One proton and four neutrons in the 0g9/2 shell with an attraction in J = 8 pairs alone: bounds on the lowest I = 27/2, T = 3/2 level

One proton and four neutrons occupy one j = 9/2 orbit, a finite basis of 20 states. In MeV,
H = −n₈,
where n_J counts the pairs of angular momentum J = 0, …, 9 (isospin 1 for even J, 0 for odd). The lowest level thus has as many J = 8 pairs as its quantum numbers permit. Bound E, the lowest of the three levels with total spin I = 27/2 and isospin T = 3/2.

Bounds are rounded outwards (lower ones down, upper ones up), and the certificate's collected terms down. Gaps and percentages come from the printed numbers.

⟨H⟩ depends only on the mean n_J ≥ 0, so minimizing it under any conditions that every state obeys bounds E from below. There are 5·4/2 = 10 pairs, so E ≥ 10·(−1) = −10. Written as a sum over pairs, T² fixes Y = n₀ + n₂ + n₄ + n₆ + n₈ at T(T + 1)/2 + 3·5·3/8 = 15/2. Likewise I² fixes X = 2 n₁ + 6 n₂ + 12 n₃ + 20 n₄ + 30 n₅ + 42 n₆ + 56 n₇ + 72 n₈ + 90 n₉ at I(I + 1) + 5·3·j(j + 1) = 783/4 + 1485/4 = 567. These sum rules give −7.50, at n₁ = 3/10, n₃ = 11/5 and n₈ = 15/2.

The square of the rank-k multipole operator (k = 2, …, 9) can't be negative. Recoupled into pairs, it is G_k = 5 + 2 Σ R_k(J) n_J ≥ 0, with R_k(J) = −10(−1)^J{9/2 9/2 J; 9/2 9/2 k} (a 6j symbol). The isovector one (k ≥ 1) is G′_k = 15 + 2 (Σ_(J even) − 3 Σ_(J odd)) R_k(J) n_J ≥ 0. The SO(5) quasi-spin Casimir gives n₀ = [(5 − v)(21 − v)/4 + t(t + 1) − 15/4]/10 at seniority v and reduced isospin t. State counting allows (v, t) = (5, 3/2), so n₀ = 0.

Of these 18 inequalities the minimum violates two. Each step imposes the violated one that raises the bound most. Bounds come from the unrounded minima.
1. G₃ = 5 − (6006 n₀ + 4550 n₁ + 2093 n₂ − 555 n₃ − 2429 n₄ − 2709 n₅ − 1120 n₆ + 1568 n₇ + 2940 n₈ − 1764 n₉)/3003 is −2.39 there. Imposing G₃ ≥ 0 gives E ≥ −6.99, at n₃ ≈ 1.17, n₄ ≈ 0.518, n₅ ≈ 1.33 and n₈ ≈ 6.98. In its place, G₄ (which was −2.9) would give no gain.
2. G₄ = 5 + (2574 n₀ + 1534 n₁ + 39 n₂ − 1041 n₃ − 1051 n₄ − 51 n₅ + 984 n₆ + 664 n₇ − 1116 n₈ + 324 n₉)/1287 is −2.5 there. Imposing G₄ ≥ 0 gives E ≥ −6.69, at n₀ ≈ 0.462, n₄ ≈ 0.188, n₅ = 5/2, n₆ ≈ 0.164 and n₈ ≈ 6.69.
3. G₅ = 5 − (858 n₀ + 338 n₁ − 247 n₂ − 387 n₃ − 17 n₄ + 339 n₅ + 104 n₆ − 376 n₇ + 204 n₈ − 36 n₉)/429 is −1.11 there. Imposing G₅ ≥ 0 gives E ≥ −6.60, at n₁ ≈ 0.318, n₂ ≈ 0.311, n₃ ≈ 0.0452, n₅ ≈ 2.14, n₆ ≈ 0.593 and n₈ ≈ 6.60. In its place, n₀ ≤ 0 would give −6.61.
Now all 18 hold. For a certificate, subtract the conditions with rounded multipliers, collect terms, and give all 10 pairs the lowest coefficient:
H ≥ H − 0.2285 G₃ − 0.2387 G₄ − 0.1072 G₅ + 0.0191 (Y − 15/2) + 0.009222 (X − 567)
≥ −8.2442 + 0.2131 n₀ + 0.1646 n₁ + 0.1647 n₂ + 0.1648 n₃ + 0.2093 n₄ + 0.1647 n₅ + 0.1646 n₆ + 0.4186 n₇ + 0.1647 n₈ + 0.6266 n₉
≥ −8.2442 + 10·0.1646 ≥ −6.60.
Leaving out one group at a time, the linear program falls to −7.50 without the odd-rank G_k and to −6.99 without the even-rank G_k, and can spare seniority or the G′_k.

Trial states in this sector bound E from above. One of greatest G₂, with n_J ≈ 0, 0, 0.54, 0.27, 1.23, 0.21, 1.71, 0.38, 4.01, 1.64, gives E ≤ −4.01. The best I = 27/2, T = 3/2 vector in 7 determinants (10 ms), with n_J ≈ 0, 0, 0.12, 0.29, 0.63, 0.73, 1.95, 0.94, 4.80, 0.54, gives E ≤ −4.79. The best vector's excess of 1.81 MeV over −6.60 comes from the certificate's terms (multiplier times value in the unrounded state), led by 0.2387·2.18 for G₄ (29%), 0.2285·1.99 for G₃ (25%), 0.1072·2.90 for G₅ (17%), 0.462·0.537 for n₉ (14%) and 0.254·0.939 for n₇ (13%).

For O of the form a†a†a† (T1) or a†a†a (T2), the three-body terms of O†O + OO† ≥ 0 cancel, which leaves 49 matrix conditions on the n_J, of size ≤ 10. Step 3 violates nine, above all T2 at rank 3/2 and isospin 1/2. That one implies 26 n₀ + 30 n₁ + 13 n₂ + 17 n₃ + 16 n₄ + 28 n₅ + 90 n₆ + 42 n₇ − 45 n₈ + 40 n₉ ≥ 0, where step 3 has −169, and this cut alone gives −5.62. With all 49, a minimum (uncertified) has n_J ≈ 0, 0.00, 0.00, 0.63, 0.11, 1.07, 1.96, 0.60, 5.43, 0.20.
conditions | E ≥ | gap | time
sum rules | −7.50 | 138% | <1 ms
linear program | −6.60 | 92% | 3 ms
+ T1 | −6.60 | 92% | 30 ms
+ T2 | −5.44 | 33% | 70 ms
Gaps to the upper bound are shares of the 1.96 MeV of binding below −2.83, the mean energy of all T = 3/2 states. So −5.44 ≤ E ≤ −4.79 MeV, with the lower bound from the T2 row, whose own certificate isn't printed.

For 5 nucleons and I = 27/2, each isospin has its own value of Y, and so its own two lower bounds and upper bound:
T | levels | linear program | + T1, T2 | E ≤
1/2 | 6 | −6.00 | −4.93 | −4.04
3/2 | 3 | −6.60 | −5.44 | −4.79
The best trial state has T = 3/2, but these figures don't exclude T = 1/2 as the lowest.